A donor with three different masses

The masses along x, y and z are 1, 2.5 and 4. In effective atomic units H = ½p_x² + 0.2p_y² + 0.125p_z² − 1/r. Enclose E, the second level with even parity under x → −x, even parity under y → −y and even parity under z → −z, in the 3D continuum.

Bounds are rounded outwards (lower ones down, upper ones up). Gaps and percentages come from the printed numbers.

Lowering every inverse mass to 0.25 leaves a Coulomb level with n = 2, so E ≥ −1/(2·0.25·2²) ≥ −0.5000.

To prove E ≥ ε, show that H − ε has at most one negative eigenvalue. For a share t of the kinetic energy, write H − ε = [t(p² + λ²)/2 − 1/r] + W. The bracket is diagonal in the Sturmians, which are Coulomb functions with the common exponent λ and ⟨1/r⟩ = 1. Its entries are tλn − 1, with n = radial nodes + ℓ + 1, so only the first few are negative. W is a sum of squares ‖Xψ‖². Projecting each Xψ on a few Sturmians can only lower it, and leaves a finite matrix (Bazley–Fox).

Take t = 0.25, λ = 1.7 and ε = −0.3613, so that W = 0.375p_x² + 0.075p_y² + 0.00005. Drop the last term, which is positive. Let c₁ to c₈ be ψ's coefficients on (nℓ, abs(m)) = (1s, 0), (2s, 0), (3s, 0), (3d, 2), (3d, 0), (4s, 0), (4d, 2), (4d, 0). The bracket is nonnegative on all others, and on these it gives
  −0.575c₁² − 0.15c₂² + 0.275c₃² + 0.275c₄² + 0.275c₅² + 0.7c₆² + 0.7c₇² + 0.7c₈².
Projected on n ≤ 3, the term in p_x² adds
  0.1913(c₁ + (√2/3)c₂ − (√3/3)c₃ − √2 c₄ + (√6/3)c₅ − (1/3)c₆ − (√3/3)c₇ + (1/3)c₈)²
  + 0.2125(c₂ − (√2/2)c₆ − (√6/2)c₇ + (√2/2)c₈)².
The term in p_y² adds
  0.03825(c₁ + (√2/3)c₂ − (√3/3)c₃ + √2 c₄ + (√6/3)c₅ − (1/3)c₆ + (√3/3)c₇ + (1/3)c₈)²
  + 0.04250(c₂ − (√2/2)c₆ + (√6/2)c₇ + (√2/2)c₈)².
The sum has the diagonal −0.345, 0.156, 0.352, 0.734, 0.428, 0.853, 1.16, 0.853. Eliminating c₈ down to c₁ gives the pivots 0.853, 1.12, 0.807, 0.418, 0.638, 0.313, 0.026, −0.517. With only one negative pivot, E ≥ −0.3613.

Now every square is projected on n ≤ N + 1 and ℓ ≤ max ℓ + 1. The upper bound is Rayleigh–Ritz's on n ≤ N, with its own λ, and both are checked in interval arithmetic.
N | max ℓ | functions | λ | t | lower | upper | gap/binding | seconds, given λ
2 | 1 | 2 | 1.7 | 0.24 | −0.352 | −0.227 | 0.46 | 0.05
3 | 2 | 5 | 1.6 | 0.25 | −0.327 | −0.240 | 0.32 | 0.05
5 | 4 | 14 | 1.6 | 0.22 | −0.292 | −0.2666 | 0.093 | 0.05
7 | 6 | 30 | 1.6 | 0.21 | −0.2803 | −0.2710 | 0.034 | 0.05
10 | 9 | 70 | 1.6 | 0.21 | −0.2752 | −0.27234 | 0.010 | 0.06
14 | 10 | 154 | 1.6 | 0.21 | −0.27352 | −0.27251 | 0.0037 | 0.1
20 | 12 | 336 | 1.6 | 0.21 | −0.27290 | −0.272546 | 0.0013 | 0.3
28 | 15 | 672 | 5 | 0.021 | −0.272639 | −0.272552 | 3.2e-4 | 1
The binding energy obeys 0.272552 ≤ −E ≤ 0.272639, and relative gaps use its lower end. The earlier lower bounds fall short of the best upper one by 83% (heaviest mass) and 33% (the worked projection).

At N = 14 and ε = −0.27352, W = 0.395p_x² + 0.095p_y² + 0.02p_z² + 0.00472. Without the term in p_x², the bound is −0.46; without p_y², the bound is −0.338; without p_z², the bound is −0.292.

Keeping only the lowest angular momenta, at N = 14 and the same λ, with t searched afresh:
max ℓ | its weight in ψ at N = 28 (uncertified) | lower | upper
0 | 0.93896 | −0.308 | −0.227
2 | 0.05531 | −0.2775 | −0.2660
4 | 0.00519 | −0.2739 | −0.27176
6 | 4.9e-4 | −0.27355 | −0.27244
8 | 4.5e-5 | −0.27352 | −0.27251

The best Ritz function's moments (uncertified) are ⟨1/r⟩ ≈ 0.545, ⟨x²⟩ ≈ 3.60, ⟨y²⟩ ≈ 2.57, ⟨z²⟩ ≈ 2.62, ⟨p_x²⟩ ≈ 0.180, ⟨p_y²⟩ ≈ 0.421 and ⟨p_z²⟩ ≈ 0.786.

Other levels, bounded the same way:
sector | level | lower | upper | level − E ≥ | ≤
even in x, even in y, odd in z | 1 | −0.32664 | −0.32663 | −0.05409 | −0.05399
even in x, odd in y, even in z | 1 | −0.27527 | −0.27526 | −0.00272 | −0.00262
even in x, odd in y, odd in z | 1 | −0.14270 | −0.14269 | 0.12985 | 0.12995
even in x, even in y, even in z | 1 | −1.02811 | −1.02799 | −0.75556 | −0.75535

Varying the mass along z:
mass along z | binding at least | at most
1.2 | 0.18265 | 0.18277
2.8 | 0.24050 | 0.24064
4 | 0.27255 | 0.27264
5.6 | 0.30857 | 0.30875